24 free fermions in a polyomino of 15 squares

· · A B ·
· C D E ·
F G H I ·
J K L M N
O · · · ·

A to O are unit squares. Spinless fermions fill the lowest 24 levels λₙ of the continuum −∇² in their union, which has hard walls. Bound each level and the total energy. Which level is sin πx sin πy?

Bounds are rounded outwards (lower ones down, upper ones up). Gaps and percentages come from the printed bounds.

With area 15, the Li–Yau bound on the sum is 2π×24²/15 ≥ 241.2. Cutting the region into rectangles, and freeing each side that isn't entirely wall, lowers every level. A rectangle's levels are π² times the sum of (half-waves/length)² along x and y:

piece | size | hard on | levels/π²
ABDE | 2×2 | right, top | (1/4)² + (1/4)² = 1/8; (1/4)² + (3/4)² = 5/8; (3/4)² + (1/4)² = 5/8; (3/4)² + (3/4)² = 9/8; (1/4)² + (5/4)² = 13/8; (5/4)² + (1/4)² = 13/8; too high: (3/4)² + (5/4)² = 17/8
C | 1×1 | left, top | (1/2)² + (1/2)² = 1/2; too high: (1/2)² + (3/2)² = 5/2
FJO | 1×3 | left, bottom, top | (1/2)² + (1/3)² = 13/36; (1/2)² + (2/3)² = 25/36; (1/2)² + 1 = 5/4; (1/2)² + (4/3)² = 73/36; too high: (3/2)² + (1/3)² = 85/36
GHIKLM | 3×2 | bottom | 0 + (1/4)² = 1/16; (1/3)² + (1/4)² = 25/144; (2/3)² + (1/4)² = 73/144; 0 + (3/4)² = 9/16; (1/3)² + (3/4)² = 97/144; (2/3)² + (3/4)² = 145/144; 1 + (1/4)² = 17/16; 0 + (5/4)² = 25/16; 1 + (3/4)² = 25/16; (1/3)² + (5/4)² = 241/144; (4/3)² + (1/4)² = 265/144; (2/3)² + (5/4)² = 289/144; too high: (4/3)² + (3/4)² = 337/144
N | 1×1 | right, bottom, top | (1/2)² + 1 = 5/4; too high: (3/2)² + 1 = 13/4

Hard partitions raise every level:

piece | size | levels/π²
AB | 2×1 | (1/2)² + 1 = 5/4; 1 + 1 = 2; too high: (3/2)² + 1 = 13/4
CDEGHIKLM | 3×3 | (1/3)² + (1/3)² = 2/9; (1/3)² + (2/3)² = 5/9; (2/3)² + (1/3)² = 5/9; (2/3)² + (2/3)² = 8/9; (1/3)² + 1 = 10/9; 1 + (1/3)² = 10/9; (2/3)² + 1 = 13/9; 1 + (2/3)² = 13/9; (1/3)² + (4/3)² = 17/9; (4/3)² + (1/3)² = 17/9; 1 + 1 = 2; (2/3)² + (4/3)² = 20/9; (4/3)² + (2/3)² = 20/9; 1 + (4/3)² = 25/9; (4/3)² + 1 = 25/9; (1/3)² + (5/3)² = 26/9; (5/3)² + (1/3)² = 26/9; too high: (2/3)² + (5/3)² = 29/9
FJO | 1×3 | 1 + (1/3)² = 10/9; 1 + (2/3)² = 13/9; 1 + 1 = 2; 1 + (4/3)² = 25/9; too high: 1 + (5/3)² = 34/9
N | 1×1 | 1 + 1 = 2; too high: 1 + 2² = 5

Crouzeix–Raviart levels μₙ on triangles of diameter at most h give 1/λₙ ≤ 1/μₙ + (0.1893h)² (Liu). This proves λ₂₆ ≥ 28.1, which lets the Lehmann–Goerisch method turn 25 piecewise polynomial Ritz functions into lower bounds. Level by level, there are four lower bounds and two upper ones:

n | ≥ cut | ≥ enclosing 5×5 box | ≥ Liu | ≥ Lehmann | ≤ Ritz | ≤ partitioned
1 | 0.61 | 0.78 | 1.75 | 1.75578 | 1.75579 | 2.20
2 | 1.23 | 1.97 | 3.53 | 3.54471 | 3.54472 | 5.49
3 | 1.71 | 1.97 | 4.47 | 4.49708 | 4.49710 | 5.49
4 | 3.56 | 3.15 | 5.89 | 5.92246 | 5.92248 | 8.78
5 | 4.93 | 3.94 | 7.22 | 7.24717 | 7.24718 | 10.97
6 | 5.00 | 3.94 | 8.24 | 8.29762 | 8.29765 | 10.97
7 | 5.55 | 5.13 | 9.43 | 9.51205 | 9.51208 | 10.97
8 | 6.16 | 5.13 | 10.76 | 10.82335 | 10.82336 | 12.34
9 | 6.16 | 6.71 | 11.57 | 11.65970 | 11.65973 | 14.26
10 | 6.64 | 6.71 | 12.08 | 12.15102 | 12.15104 | 14.26
11 | 6.85 | 7.10 | 12.54 | 12.61842 | 12.61845 | 14.26
12 | 9.93 | 7.89 | 14.22 | 14.31389 | 14.31391 | 18.65
13 | 10.48 | 7.89 | 15.15 | 15.24713 | 15.24716 | 18.65
14 | 11.10 | 9.86 | 16.62 | 16.74551 | 16.74554 | 19.74
15 | 12.33 | 9.86 | 17.11 | 17.25144 | 17.25147 | 19.74
16 | 12.33 | 10.26 | 17.40 | 17.54104 | 17.54107 | 19.74
17 | 15.42 | 10.26 | 19.60 | 19.73920 | 19.73921 | 19.74
18 | 15.42 | 11.44 | 19.60 | 19.80096 | 19.80106 | 21.94
19 | 16.03 | 11.44 | 20.64 | 20.81505 | 20.81508 | 21.94
20 | 16.03 | 12.63 | 22.70 | 22.97283 | 22.97307 | 27.42
21 | 16.51 | 13.42 | 23.48 | 23.74398 | 23.74417 | 27.42
22 | 18.16 | 13.42 | 23.79 | 24.02110 | 24.02148 | 27.42
23 | 19.80 | 14.60 | 23.93 | 24.21320 | 24.21342 | 28.52
24 | 20.01 | 14.60 | 25.58 | 25.84767 | 25.84858 | 28.52

Below, bracketing sums the cut and partitioned columns, and the finer Liu row and the last row sum theirs. The other rows are separate runs. Rows with a polynomial degree use Lehmann–Goerisch and Ritz, on meshes that are plain or graded towards the re-entrant corners. Liu's totals are compared with the last upper bound.

method | size | total ≥ | total ≤ | gap/upper | time
bracketing | 5 and 4 pieces | 241 | 410 | 41% | –
Liu, h = 0.35 | 680 edges | 312.1 | – | 11% | 0.2 s
Liu, h = 0.088 | 11360 edges | 347.3 | – | 0.85% | 2.9 s
degree 2 | 201 functions | no bound, as Ritz value 25 is 28.82 | 363.0 | – | 20 ms
degree 3 | 481 functions | 345.9 | 351.1 | 1.5% | 80 ms
degree 3, graded | 889 functions | 348.2 | 350.7 | 0.71% | 0.1 s
degree 5, graded | 3721 functions | 350.2823 | 350.2848 | 0.00071% | 0.5 s

The function sin πx sin πy vanishes on every grid line, so 2π² = 19.739… is an exact level. Only the enclosure of λ₁₇ contains it, so it is that level, and simple. It has 15 nodal domains, where Courant's theorem allows 17.